# Finding the square that refutes an approximate density matrix: two Ge–H σ bonds of methylgermane with its Ge–H6, Ge–H7 and Ge–H8 bonds stretched to 1.95 Å

Methylgermane (CH₆Ge, SMILES C[GeH3]), with its Ge–H6, Ge–H7 and Ge–H8 bonds stretched from 1.49 to 1.95 Å. We keep 4 electrons in 4 delocalized RHF/def2-SVP orbitals, named by their main parts, and freeze the other 40. Filled in the mean field: 1 = σ(Ge–H7) + σ(Ge–H8), 2 = σ(Ge–H7) − σ(Ge–H8). Empty: 3 = σ*(Ge–H7) + σ*(Ge–H8), 4 = σ*(Ge–H7) − σ*(Ge–H8).

H = Σ h_pq E_pq + ½ Σ (pq|rs) (E_pq E_rs − δ_qr E_ps), where E_pq = a†_p↑ a_q↑ + a†_p↓ a_q↓. It is defined by these rounded integrals, in millihartree, with h_pq = h_qp and (pq|rs) = (qp|rs) = (rs|pq). Any others are zero.
h11 = −1467, h22 = −1332, h33 = −1084, h44 = −946, h13 = −52, h24 = 28
(11|11) = 375, (11|22) = 351, (11|33) = 366, (11|44) = 326, (22|22) = 353, (22|33) = 346, (22|44) = 326, (33|33) = 376, (33|44) = 328, (44|44) = 345
(12|12) = 132, (13|13) = 79, (14|14) = 41, (23|23) = 74, (24|24) = 68, (34|34) = 78
(11|13) = 18, (11|24) = −15, (22|13) = −21, (22|24) = −29, (33|13) = 7, (33|24) = −28, (44|13) = 1, (44|24) = 7
(12|14) = −30, (12|23) = −75, (12|34) = 94, (13|24) = 56, (14|23) = 47, (14|34) = −33, (23|34) = −64

Proved bounds are rounded outwards. Means, estimates and other approximate numbers below are rounded one at a time, so a list of them can miss its exact total in the last digit, and one that shows as zero may just be small.

Several common approximations to the lowest energy E of 4 electrons aren't the energy of any state, so they can fall below E. When one does, its one- and two-electron density matrices must give a negative mean to some operator that is really nonnegative. The aim is to find a simple one, a square |A|² = A†A, since the same squares are what a rigorous lower bound would need.

## A trial state

H is small enough to diagonalize numerically, so we use the ground state and its energy to choose a short trial state, allowing up to six configurations and 20 determinants in all. For an upper bound, mix these configurations, where |2200⟩ means a†_1↑ a†_1↓ a†_2↑ a†_2↓ acting on the vacuum, and so on:
φ1 = |2200⟩
φ2 = |↑↓↑↓⟩ − |↑↓↓↑⟩ − |↓↑↑↓⟩ + |↓↑↓↑⟩
φ3 = |2020⟩
φ4 = |0220⟩
φ5 = |2002⟩
φ6 = |0202⟩
The determinant |2200⟩ has the energy −2·1467 − 2·1332 + 375 + 353 + 4·351 − 2·132 = −3730. By the Slater–Condon rules, the lower triangle of ⟨φi|H + 3730|φj⟩ is
φ1: 0
φ2: −206, 4092
φ3: 74, 282, 685
φ4: 79, 264, 132, 863
φ5: 68, 264, 78, 0, 846
φ6: 41, 282, 0, 78, 132, 1040
Take ψ = 100 φ1 + 7 φ2 − 10 φ3 − 9 φ4 − 8 φ5 − 4 φ6. Then ⟨ψ|H + 3730|ψ⟩ = −378305 and ⟨ψ|ψ⟩ = 10457, so E ≤ −3730 − 378305/10457 ≤ −3766.1.

## Three approximations

For each excited configuration φk, let v be its matrix element with φ1, d its diagonal element in the matrix above, and s = ⟨φk|φk⟩. Second-order (Epstein–Nesbet) perturbation theory gives it the amplitude −v/d and lowers the energy by v²/d. Treating the excitations as independent solves each 2 × 2 problem with φ1 exactly, which lowers the energy by √((d/2s)² + v²/s) − d/2s. The coupled electron pair approximation CEPA(0) keeps the couplings between the excitations, and solves Σ_l K_kl t_l = −v_k, with K the excited configurations' block of the matrix above. Each excitation then lowers the energy by −v t. We confine all three methods to these configurations, which we picked from the single and double excitations of φ1 in the ground state.

| configuration | v | d | s | second order | independent | CEPA(0) t | −v t |
| --- | --- | --- | --- | --- | --- | --- | --- |
| φ2 | −206 | 4092 | 4 | 10.4 | 10.3 | 0.0723 | 14.9 |
| φ3 | 74 | 685 | 1 | 8.0 | 7.9 | −0.110 | 8.1 |
| φ4 | 79 | 863 | 1 | 7.2 | 7.2 | −0.0931 | 7.4 |
| φ5 | 68 | 846 | 1 | 5.5 | 5.4 | −0.0864 | 5.9 |
| φ6 | 41 | 1040 | 1 | 1.6 | 1.6 | −0.041 | 1.7 |

The energies are about −3762.7 from second-order perturbation theory, −3762.4 from independent excitations and −3768.0 from CEPA(0). Diagonalizing gives E ≈ −3767.2 (computed, not proved), so one of them is too low. Consider CEPA(0).

## Its density matrices

The linear equations make ⟨u|H − E₁|u⟩ stationary, for u = φ1 + Σ t φ and E₁ the energy of φ1, and its value is then Σ v t. So the method's energy is Σ w ⟨u|H|u⟩ for these unnormalized vectors u and weights w, with the amplitudes rounded:
u1 = φ1 + 0.072 φ2 − 0.11 φ3 − 0.093 φ4 − 0.086 φ5 − 0.041 φ6, with w = 1
u2 = φ1, with w = −0.050562
The last weight makes Σ w ⟨u|u⟩ = 1. With these rounded amplitudes, taking the means of all one- and two-electron operators by the same rule gives the energy −3768.0 and the occupations (1.959, 1.940, 0.062, 0.039), after rounding. Only φ1 has a negative weight. So a square can be negative only if it is smaller on u1 than on φ1, for their lengths.

## The search

Let P_pp = a_p↓ a_p↑ and P_pq = a_q↓ a_p↑ + a_p↓ a_q↑ remove singlet pairs, let R_pq = (√2 a_q↑ a_p↑, a_q↓ a_p↑ + a_q↑ a_p↓, √2 a_q↓ a_p↓) remove a triplet pair, and let S_pq = ½ a_p† σ a_q, with σ the Pauli matrices. Write P12 for P_pq with p = 1 and q = 2, and so on, and sum a vector's square over its components. Squares of the P and R make up the D condition, those of their adjoints the Q condition, and those of the E and S the G condition. In each of the six types P, R, P†, R†, E and S, start from an operator A that annihilates φ1, and an operator B that takes φ1, or another configuration, to the same place as A takes an excited configuration. The mean of |A + cB|² is least at c = −⟨A†B⟩/⟨B†B⟩, where it is ⟨A†A⟩ − ⟨A†B⟩²/⟨B†B⟩. To find such pairs, compute these means for every A that annihilates φ1 and every B of its type that doesn't, apart from the E_pp and S_pp.

Of the 26 pairs with |⟨A†B⟩| > 0.02 and ⟨B†B⟩ > 0.1, the table has the eight with the largest ⟨A†B⟩²/⟨B†B⟩, taking at most two of each type.

| A | B | ⟨A†A⟩ | ⟨A†B⟩ | ⟨B†B⟩ | least mean |
| --- | --- | --- | --- | --- | --- |
| P33 | P22 | 0.0207 | −0.1100 | 0.9598 | 0.0081 |
| P34 | P12 | 0.04147 | −0.28800 | 1.94035 | −0.0013 |
| P12† | P34† | 0.04147 | −0.28800 | 1.94035 | −0.0013 |
| P22† | P33† | 0.0195 | −0.1100 | 0.9585 | 0.0069 |
| E13 | E31 | 0.0277 | −0.1860 | 1.9240 | 0.0097 |
| E23 | E32 | 0.0346 | −0.2200 | 1.9126 | 0.0093 |
| S13 | S31 | 0.02075 | 0.13950 | 1.44303 | 0.0073 |
| S23 | S32 | 0.0259 | 0.1650 | 1.4345 | 0.0069 |

An operator can take part in several excitations, and then it needs a partner for each. So in each type, take up to ten operators from the leading pairs, and try every set of two to four of them that has an A and a B and is connected by means above 0.02 in size. The best set is the one whose matrix of means ⟨X†Y⟩ has the lowest eigenvalue, after a penalty for each extra operator. Of the 56 sets tried, here is the best in each type, unless it has only two operators, with the lower triangle of its matrix of means.

For moving an electron:
E14: 0.0137
E23: 0.0217, 0.0346
E32: −0.1440, −0.2200, 1.9126
E41: −0.0820, −0.1440, 0.0217, 1.9334
Before rounding, its lowest eigenvalue is about −0.0015.

For moving an electron with a spin matrix:
S14: 0.0103
S23: 0.0163, 0.0259
S32: 0.1080, 0.1650, 1.4345
S41: 0.0615, 0.1080, 0.0163, 1.4501
Before rounding, its lowest eigenvalue is about −0.0011.

## A negative square

Among the best sets of each type, the most negative eigenvalue is about −0.0015, and comes from moving an electron. Rounding its eigenvector gives the square
|0.64 E14 + E23 + 0.16 E32 + 0.1 E41|²
Its matrix elements ⟨u|·|u⟩ in u1 and u2 are about 0.00143 and 0.07120. With their weights these add up to about −0.00217, and exact arithmetic confirms that the sum is negative. In ψ, which is a real state, the same square has the mean 0.00168.

## Result

So it is proved that no state, pure or mixed, has these density matrices: they break the G condition. The lowest eigenvalues of the whole D, Q and G matrices, in these operators, are about −0.0012, −0.0012 and −0.0015. Imposing all three conditions and minimizing gives a lower bound of about −3767.6 (computed, not proved), which rules out the approximate energy too, by 0.4.

# The same method for 4 electrons in 4 orbitals of oxamide

Oxamide (C₂H₄N₂O₂, SMILES NC(=O)C(N)=O, with its heavy atoms numbered from the left). Bond lengths in Å: C4–N5 1.34; C4–O6 1.22. We keep 4 electrons in 4 localized RHF/6-31G orbitals, and freeze the other 42. Filled in the mean field: 1 = σ(C4–O6), 2 = π(C4–O6). Empty: 3 = π*(N5–C4–O6), 4 = σ*(C4–O6).

H = Σ h_pq E_pq + ½ Σ (pq|rs) (E_pq E_rs − δ_qr E_ps), where E_pq = a†_p↑ a_q↑ + a†_p↓ a_q↓. It is defined by these rounded integrals, in millihartree, with h_pq = h_qp and (pq|rs) = (qp|rs) = (rs|pq). Any others are zero.
h11 = −3336, h22 = −2330, h33 = −1672, h44 = −1671, h14 = 263, h23 = −223
(11|11) = 892, (11|22) = 632, (11|33) = 547, (11|44) = 768, (22|22) = 602, (22|33) = 487, (22|44) = 584, (33|33) = 530, (33|44) = 543, (44|44) = 718
(12|12) = 73, (13|13) = 25, (14|14) = 179, (23|23) = 135, (24|24) = 32, (34|34) = 40
(11|14) = −88, (11|23) = 59, (22|14) = −94, (22|23) = 107, (33|14) = 19, (33|23) = −25, (44|14) = −58, (44|23) = 39
(12|13) = 3, (12|24) = −12, (12|34) = −46, (13|24) = −26, (13|34) = 10, (14|23) = −119, (24|34) = −2

Several common approximations to the lowest energy E of 4 electrons aren't the energy of any state, so they can fall below E.

## A trial state

H is small enough to diagonalize numerically, so we use the ground state and its energy to choose a short trial state, allowing up to six configurations and 20 determinants in all. For an upper bound, mix these configurations, where |2↑↓0⟩ means a†_1↑ a†_1↓ a†_2↑ a†_3↓ acting on the vacuum, and so on:
φ1 = |2200⟩
φ2 = |↑↑↓↓⟩ − 2|↑↓↑↓⟩ + |↑↓↓↑⟩ + |↓↑↑↓⟩ − 2|↓↑↓↑⟩ + |↓↓↑↑⟩
φ3 = |2020⟩
φ4 = |0202⟩
φ5 = |2↑↓0⟩ − |2↓↑0⟩
φ6 = |2002⟩
The determinant |2200⟩ has the energy −2·3336 − 2·2330 + 892 + 602 + 4·632 − 2·73 = −7456. By the Slater–Condon rules, the lower triangle of ⟨φi|H + 7456|φj⟩ is
φ1: 0
φ2: −714, 25974
φ3: 135, −438, 1000
φ4: 179, −438, 0, 3046
φ5: −2, 672, −266, 0, 1112
φ6: 32, 276, 40, 73, −4, 1766
Take ψ = 200 φ1 + 5 φ2 − 26 φ3 − 11 φ4 − 8 φ5 − 3 φ6. Then ⟨ψ|H + 7456|ψ⟩ = −1870392 and ⟨ψ|ψ⟩ = 41234, so E ≤ −7456 − 1870392/41234 ≤ −7501.3.

## Three approximations

| configuration | v | d | s | second order | independent | CEPA(0) t | −v t |
| --- | --- | --- | --- | --- | --- | --- | --- |
| φ2 | −714 | 25974 | 12 | 19.63 | 19.45 | 0.02566 | 18.32 |
| φ3 | 135 | 1000 | 1 | 18.23 | 17.90 | −0.13536 | 18.27 |
| φ4 | 179 | 3046 | 1 | 10.52 | 10.48 | −0.0547 | 9.79 |
| φ5 | −2 | 1112 | 2 | 0.00 | 0.00 | −0.046 | −0.09 |
| φ6 | 32 | 1766 | 1 | 0.58 | 0.58 | −0.017 | 0.54 |

The energies are about −7505.0 from second-order perturbation theory, −7504.4 from independent excitations and −7502.8 from CEPA(0). Diagonalizing gives E ≈ −7503.0 (computed, not proved), so two of them are too low. Consider second-order perturbation theory.

## Its density matrices

For u = φ1 + t φk, and E₁ the energy of φ1, ⟨u|H − E₁|u⟩ is 2tv + t²d, which is −v²/d at t = −v/d. So the method's energy is Σ w ⟨u|H|u⟩ for these unnormalized vectors u and weights w, with the amplitudes rounded:
u1 = φ1 + 0.027 φ2, with w = 1
u2 = φ1 − 0.135 φ3, with w = 1
u3 = φ1 − 0.059 φ4, with w = 1
u4 = φ1 + 0.002 φ5, with w = 1
u5 = φ1 − 0.018 φ6, with w = 1
u6 = φ1, with w = −4.030786
With these rounded amplitudes, taking the means of all one- and two-electron operators by the same rule gives the energy −7504.9 and the occupations (1.984, 1.954, 0.045, 0.016), after rounding. Only φ1 has a negative weight. So a square can be negative only if it is smaller on the other vectors, taken together, than on φ1, for their lengths.

## The search

Of the 20 pairs with |⟨A†B⟩| > 0.02 and ⟨B†B⟩ > 0.1, the table has the eight with the largest ⟨A†B⟩²/⟨B†B⟩, taking at most two of each type.

| A | B | ⟨A†A⟩ | ⟨A†B⟩ | ⟨B†B⟩ | least mean |
| --- | --- | --- | --- | --- | --- |
| P33 | P22 | 0.0182 | −0.1350 | 0.9727 | −0.0005 |
| P34 | P12 | 0.0131 | 0.1620 | 1.9516 | −0.0003 |
| P12† | P34† | 0.0131 | 0.1620 | 1.9516 | −0.0003 |
| P22† | P33† | 0.0185 | −0.1350 | 0.9730 | −0.0002 |
| E14 | E32 | 0.0201 | 0.1620 | 1.9585 | 0.0067 |
| E23 | E32 | 0.0496 | −0.2700 | 1.9585 | 0.0124 |
| S14 | S41 | 0.0063 | 0.0885 | 1.4823 | 0.0010 |
| S23 | S32 | 0.0284 | 0.2025 | 1.4601 | 0.0003 |

Of the 33 sets tried, here is the best in each type, unless it has only two operators, with the lower triangle of its matrix of means.

For moving an electron:
E14: 0.0201
E23: 0.0000, 0.0496
E32: 0.1620, −0.2700, 1.9585
E41: −0.1180, 0.1620, 0.0000, 1.9880
Before rounding, its lowest eigenvalue is about −0.0315.

For moving an electron with a spin matrix:
S14: 0.0063
S23: 0.0000, 0.0284
S32: −0.0405, 0.2025, 1.4601
S41: 0.0885, −0.0405, 0.0000, 1.4823
Before rounding, its lowest eigenvalue is about −0.0083.

## A negative square

Among the best sets of each type, the most negative eigenvalue is about −0.0315, and comes from moving an electron. Rounding its eigenvector gives the square
|−E14 + E23 + 0.22 E32 − 0.14 E41|²
Its matrix elements ⟨u|·|u⟩ in u1, u2, u3, u4, u5 and u6 are about 0.04650, 0.05436, 0.11026, 0.13602, 0.13600 and 0.13600. With their weights these add up to about −0.06505, and exact arithmetic confirms that the sum is negative. In ψ, which is a real state, the same square has the mean 0.01059.

## Result

So it is proved that no state, pure or mixed, has these density matrices: they break the G condition. The lowest eigenvalues of the whole D, Q and G matrices, in these operators, are about −0.0028, −0.0014 and −0.0315. Imposing all three conditions and minimizing gives a lower bound of about −7504.2 (computed, not proved), which rules out the approximate energy too, by 0.8.

# The same method for H₄⁻ as a flat three-armed star with edges of 1.25 Å

H₄⁻, as a flat three-armed star (centre last) with edges of 1.25 Å. We keep all 5 electrons, in 4 delocalized ROHF/STO-6G orbitals of the doublet, named by their main parts. Filled in the mean field: 1 = s(H1) + s(H2) + s(H3) + s(H4), 2 = s(H2) − s(H3). Half filled: 3 = s(H1). Empty: 4 = s(H2) + s(H3) − s(H4).

H = Σ h_pq E_pq + ½ Σ (pq|rs) (E_pq E_rs − δ_qr E_ps), where E_pq = a†_p↑ a_q↑ + a†_p↓ a_q↓. It is defined by these rounded integrals, in units of 10 millihartree, with h_pq = h_qp and (pq|rs) = (qp|rs) = (rs|pq). Any others are zero.
h11 = −172, h22 = −132, h33 = −131, h44 = −114, h13 = −1, h14 = 18, h34 = 5
(11|11) = 49, (11|22) = 42, (11|33) = 38, (11|44) = 52, (22|22) = 52, (22|33) = 29, (22|44) = 44, (33|33) = 64, (33|44) = 37, (44|44) = 58
(12|12) = 12, (13|13) = 8, (14|14) = 13, (23|23) = 5, (24|24) = 12, (34|34) = 5
(11|13) = −3, (11|14) = −9, (22|13) = −8, (22|14) = 4, (22|34) = −7, (33|13) = 13, (33|14) = −2, (33|34) = 10, (44|13) = −4, (44|14) = −12
(12|23) = −8, (12|24) = 12, (13|14) = −1, (13|34) = 5, (14|34) = −3, (23|24) = −7

Several common approximations to the lowest energy E of 5 electrons aren't the energy of any state, so they can fall below E.

## A trial state

H is small enough to diagonalize numerically, so we use the ground state and its energy to choose a short trial state, allowing up to six configurations and 20 determinants in all. For an upper bound, mix these configurations, where |22↑0⟩ means a†_1↑ a†_1↓ a†_2↑ a†_2↓ a†_3↑ acting on the vacuum, and so on:
φ1 = |22↑0⟩
φ2 = |20↑2⟩
φ3 = |202↑⟩
φ4 = |02↑2⟩
φ5 = |↑2↑↓⟩ − |↑2↓↑⟩
φ6 = |↑202⟩
The determinant |22↑0⟩ has the energy −2·172 − 2·132 − 131 + 49 + 52 + 4·42 + 2·38 + 2·29 − 2·12 − 8 − 5 = −373. By the Slater–Condon rules, the lower triangle of ⟨φi|H + 373|φj⟩ is
φ1: 0
φ2: 12, 96
φ3: 7, −16, 62
φ4: 13, 12, 0, 134
φ5: −8, 12, −8, 10, 133
φ6: 3, 8, 0, −14, −3, 134
Take ψ = 100 φ1 − 14 φ2 − 13 φ3 − 9 φ4 + 7 φ5 − 2 φ6. Then ⟨ψ|H + 373|ψ⟩ = −45327 and ⟨ψ|ψ⟩ = 10548, so E ≤ −373 − 45327/10548 ≤ −377.29.

## Three approximations

| configuration | v | d | s | second order | independent | CEPA(0) t | −v t |
| --- | --- | --- | --- | --- | --- | --- | --- |
| φ2 | 12 | 96 | 1 | 1.500 | 1.477 | −0.1441 | 1.729 |
| φ3 | 7 | 62 | 1 | 0.790 | 0.780 | −0.1409 | 0.986 |
| φ4 | 13 | 134 | 1 | 1.261 | 1.250 | −0.0917 | 1.192 |
| φ5 | −8 | 133 | 2 | 0.481 | 0.478 | 0.0711 | 0.569 |
| φ6 | 3 | 134 | 1 | 0.067 | 0.067 | −0.0218 | 0.065 |

The energies are about −377.10 from second-order perturbation theory, −377.05 from independent excitations and −377.54 from CEPA(0). Diagonalizing gives E ≈ −377.40 (computed, not proved), so one of them is too low. Consider CEPA(0).

## Its density matrices

The linear equations make ⟨u|H − E₁|u⟩ stationary, for u = φ1 + Σ t φ and E₁ the energy of φ1, and its value is then Σ v t. So the method's energy is Σ w ⟨u|H|u⟩ for these unnormalized vectors u and weights w, with the amplitudes rounded:
u1 = φ1 − 0.144 φ2 − 0.141 φ3 − 0.092 φ4 + 0.071 φ5 − 0.022 φ6, with w = 1
u2 = φ1, with w = −0.059647
With these rounded amplitudes, taking the means of all one- and two-electron operators by the same rule gives the energy −377.54 and the occupations (1.973, 1.919, 1.019, 0.089), after rounding. Only φ1 has a negative weight. So a square can be negative only if it is smaller on u1 than on φ1, for their lengths.

## The search

Of the 32 pairs with |⟨A†B⟩| > 0.02 and ⟨B†B⟩ > 0.1, the table has the eight with the largest ⟨A†B⟩²/⟨B†B⟩, taking at most two of each type.

| A | B | ⟨A†A⟩ | ⟨A†B⟩ | ⟨B†B⟩ | least mean |
| --- | --- | --- | --- | --- | --- |
| P34 | P13 | 0.0692 | −0.1485 | 1.0059 | 0.0473 |
| P44 | P22 | 0.0297 | −0.1440 | 0.9594 | 0.0081 |
| P22† | P34† | 0.0406 | 0.1410 | 0.9605 | 0.0199 |
| P22† | P44† | 0.04062 | −0.14400 | 0.94035 | 0.0186 |
| R13† | R34† | 0.0420 | −0.2130 | 2.8211 | 0.0259 |
| E24 | E42 | 0.0614 | −0.2880 | 1.8908 | 0.0175 |
| E34 | E31 | 0.0503 | −0.1485 | 0.9666 | 0.0275 |
| S24 | S42 | 0.0460 | 0.2160 | 1.4181 | 0.0131 |

Of the 91 sets tried, here is the best in each type, unless it has only two operators, with the lower triangle of its matrix of means.

For removing a singlet pair:
P44: 0.0297
P11: −0.0920, 0.9810
P22: −0.1440, 0.0132, 0.9594
P13: 0.0220, 0.0000, −0.0132, 1.0059
Before rounding, its lowest eigenvalue is about −0.0006.

For adding a singlet pair:
P22†: 0.0406
P13†: −0.0132, 0.0140
P44†: −0.1440, 0.0220, 0.9404
P34†: 0.1410, −0.0841, 0.0000, 0.9605
Before rounding, its lowest eigenvalue is about −0.0027.

For moving an electron:
E24: 0.0614
E32: 0.1410, 0.9599
E42: −0.2880, 0.0031, 1.8908
Before rounding, its lowest eigenvalue is about −0.0032.

For moving an electron with a spin matrix:
S24: 0.0460
S32: −0.1057, 0.7199
S42: 0.2160, 0.0023, 1.4181
Before rounding, its lowest eigenvalue is about −0.0024.

## A negative square

Among the best sets of each type, the most negative eigenvalue is about −0.0032, and comes from moving an electron. Rounding its eigenvector gives the square
|E24 − 0.15 E32 + 0.15 E42|²
Its matrix elements ⟨u|·|u⟩ in u1 and u2 are about 0.00068 and 0.06750. With their weights these add up to about −0.00335, and exact arithmetic confirms that the sum is negative. In ψ, which is a real state, the same square has the mean 0.00106.

## Result

So it is proved that no state, pure or mixed, has these density matrices: they break the G condition. The lowest eigenvalues of the whole D, Q and G matrices, in these operators, are about −0.0006, −0.0031 and −0.0033. Imposing all three conditions and minimizing gives a lower bound of about −378.47 (computed, not proved), which is 0.93 below the approximate energy. So these squares rule out the method's density matrices, but this bound doesn't rule out its energy.

# The same method for H₄⁻ as a flat three-armed star with edges of 1.80 Å

H₄⁻, as a flat three-armed star (centre last) with edges of 1.80 Å. We keep all 5 electrons, in 4 delocalized ROHF/STO-6G orbitals of the doublet, named by their main parts. Filled in the mean field: 1 = s(H1) + s(H2) + s(H3) + s(H4), 2 = s(H1) − s(H2) − s(H3). Half filled: 3 = s(H2) − s(H3). Empty: 4 = s(H1) + s(H2) + s(H3) − s(H4).

H = Σ h_pq E_pq + ½ Σ (pq|rs) (E_pq E_rs − δ_qr E_ps), where E_pq = a†_p↑ a_q↑ + a†_p↓ a_q↓. It is defined by these rounded integrals, in units of 10 millihartree, with h_pq = h_qp and (pq|rs) = (qp|rs) = (rs|pq). Any others are zero.
h11 = −132, h22 = −110, h33 = −109, h44 = −108, h12 = −3, h14 = 12, h24 = 1
(11|11) = 41, (11|22) = 32, (11|33) = 34, (11|44) = 43, (22|22) = 44, (22|33) = 29, (22|44) = 37, (33|33) = 48, (33|44) = 31, (44|44) = 47
(12|12) = 10, (13|13) = 12, (14|14) = 14, (23|23) = 12, (24|24) = 13, (34|34) = 7
(11|12) = 1, (11|14) = −9, (11|24) = −3, (22|12) = 7, (22|14) = 4, (22|24) = 10, (33|12) = −11, (33|14) = 3, (33|24) = −11, (44|12) = 5, (44|14) = −11, (44|24) = 1
(12|14) = −2, (12|24) = 10, (13|23) = −12, (13|34) = 9, (14|24) = 4, (23|34) = −9

Several common approximations to the lowest energy E of 5 electrons aren't the energy of any state, so they can fall below E.

## A trial state

H is small enough to diagonalize numerically, so we use the ground state and its energy to choose a short trial state, allowing up to six configurations and 20 determinants in all. For an upper bound, mix these configurations, where |22↑0⟩ means a†_1↑ a†_1↓ a†_2↑ a†_2↓ a†_3↑ acting on the vacuum, and so on:
φ1 = |22↑0⟩
φ2 = |2↑↑↓⟩ − 2|2↑↓↑⟩ + |2↓↑↑⟩
φ3 = |20↑2⟩
φ4 = |02↑2⟩
φ5 = |↑2↑↓⟩ − |↑2↓↑⟩
φ6 = |↑↑↓2⟩ − 2|↑↓↑2⟩ + |↓↑↑2⟩
The determinant |22↑0⟩ has the energy −2·132 − 2·110 − 109 + 41 + 44 + 4·32 + 2·34 + 2·29 − 2·10 − 12 − 12 = −298. By the Slater–Condon rules, the lower triangle of ⟨φi|H + 298|φj⟩ is
φ1: 0
φ2: 27, 141
φ3: 13, −27, 52
φ4: 14, 0, 10, 67
φ5: −13, −33, 10, 16, 72
φ6: 12, −3, 21, −33, −54, 360
Take ψ = 100 φ1 − 14 φ2 − 25 φ3 − 18 φ4 + 14 φ5 − φ6. Then ⟨ψ|H + 298|ψ⟩ = −144222 and ⟨ψ|ψ⟩ = 12523, so E ≤ −298 − 144222/12523 ≤ −309.51.

## Three approximations

| configuration | v | d | s | second order | independent | CEPA(0) t | −v t |
| --- | --- | --- | --- | --- | --- | --- | --- |
| φ2 | 27 | 141 | 6 | 5.170213 | 4.360943 | −0.22046766 | 5.952627 |
| φ3 | 13 | 52 | 1 | 3.250000 | 3.068884 | −0.35519826 | 4.617577 |
| φ4 | 14 | 67 | 1 | 2.925373 | 2.807713 | −0.19969833 | 2.795777 |
| φ5 | −13 | 72 | 2 | 2.347222 | 2.211383 | 0.1674942 | 2.177425 |
| φ6 | 12 | 360 | 6 | 0.400000 | 0.397368 | −0.00763221 | 0.091587 |

The energies are about −312.09 from second-order perturbation theory, −310.85 from independent excitations and −313.63 from CEPA(0). Diagonalizing gives E ≈ −309.61 (computed, not proved), so all three are too low. Consider second-order perturbation theory.

## Its density matrices

For u = φ1 + t φk, and E₁ the energy of φ1, ⟨u|H − E₁|u⟩ is 2tv + t²d, which is −v²/d at t = −v/d. So the method's energy is Σ w ⟨u|H|u⟩ for these unnormalized vectors u and weights w, with the amplitudes rounded:
u1 = φ1 − 0.191 φ2, with w = 1
u2 = φ1 − 0.25 φ3, with w = 1
u3 = φ1 − 0.209 φ4, with w = 1
u4 = φ1 + 0.181 φ5, with w = 1
u5 = φ1 − 0.033 φ6, with w = 1
u6 = φ1, with w = −4.397123
With these rounded amplitudes, taking the means of all one- and two-electron operators by the same rule gives the energy −312.09 and the occupations (1.841, 1.650, 1.000, 0.510), after rounding. Only φ1 has a negative weight. So a square can be negative only if it is smaller on the other vectors, taken together, than on φ1, for their lengths.

## The search

Of the 34 pairs with |⟨A†B⟩| > 0.02 and ⟨B†B⟩ > 0.1, the table has the eight with the largest ⟨A†B⟩²/⟨B†B⟩, taking at most two of each type.

| A | B | ⟨A†A⟩ | ⟨A†B⟩ | ⟨B†B⟩ | least mean |
| --- | --- | --- | --- | --- | --- |
| P34 | P13 | 0.5721 | −0.3620 | 0.9170 | 0.4292 |
| P34 | P23 | 0.5721 | 0.5730 | 1.0502 | 0.2595 |
| R34 | R23 | 0.4476 | 0.5730 | 2.2490 | 0.3016 |
| P23† | P34† | 0.4006 | 0.5730 | 1.0623 | 0.0915 |
| R13† | R34† | 0.2424 | −0.5430 | 1.9181 | 0.0887 |
| R23† | R34† | 0.3002 | 0.5730 | 1.9181 | 0.1290 |
| E23 | E43 | 0.4006 | 0.5730 | 1.0623 | 0.0915 |
| E34 | E32 | 0.5721 | 0.5730 | 1.0502 | 0.2595 |

Of the 74 sets tried, here is the best in each type, unless it has only two operators, with the lower triangle of its matrix of means.

For removing a singlet pair:
P44: 0.1127
P11: −0.2090, 0.8843
P22: −0.2500, 0.0000, 0.7121
P12: −0.0990, 0.0000, 0.0000, 1.5000
Before rounding, its lowest eigenvalue is about −0.0263.

For adding a singlet pair:
P11†: 0.0437
P22†: 0.0000, 0.0625
P14†: 0.0000, 0.0000, 0.0328
P44†: −0.2090, −0.2500, 0.1810, 0.6029
Before rounding, its lowest eigenvalue is about −0.1386.

For adding a triplet pair:
R13†: 0.2424
R23†: 0.0000, 0.3002
R34†: −0.5430, 0.5730, 1.9181
Before rounding, its lowest eigenvalue is about −0.0469.

For moving an electron:
E14: 0.1267
E24: 0.0000, 0.1315
E41: −0.4180, −0.0990, 1.4574
E42: −0.0990, −0.5000, 0.0000, 1.2713
Before rounding, its lowest eigenvalue is about −0.0960.

For moving an electron with a spin matrix:
S14: 0.0950
S24: 0.0000, 0.2081
S41: 0.3135, 0.0743, 1.0931
S42: 0.0743, 0.3750, 0.0000, 1.0629
Before rounding, its lowest eigenvalue is about −0.0212.

## A negative square

Among the best sets of each type, the most negative eigenvalue is about −0.1386, and comes from adding a singlet pair. Rounding its eigenvector gives the square
|0.92 P11† + P22† − 0.85 P14† + 0.8 P44†|²
Its matrix elements ⟨u|·|u⟩ in u1, u2, u3, u4, u5 and u6 are about 0.64000, 0.30250, 0.36932, 0.41751, 0.64000 and 0.64000. With their weights these add up to about −0.44483, and exact arithmetic confirms that the sum is negative. In ψ, which is a real state, the same square has the mean 0.05625.

## Result

So it is proved that no state, pure or mixed, has these density matrices: they break the Q condition. The lowest eigenvalues of the whole D, Q and G matrices, in these operators, are about −0.0309, −0.1515 and −0.1316. Imposing all three conditions and minimizing gives a lower bound of about −310.50 (computed, not proved), which rules out the approximate energy too, by 1.59.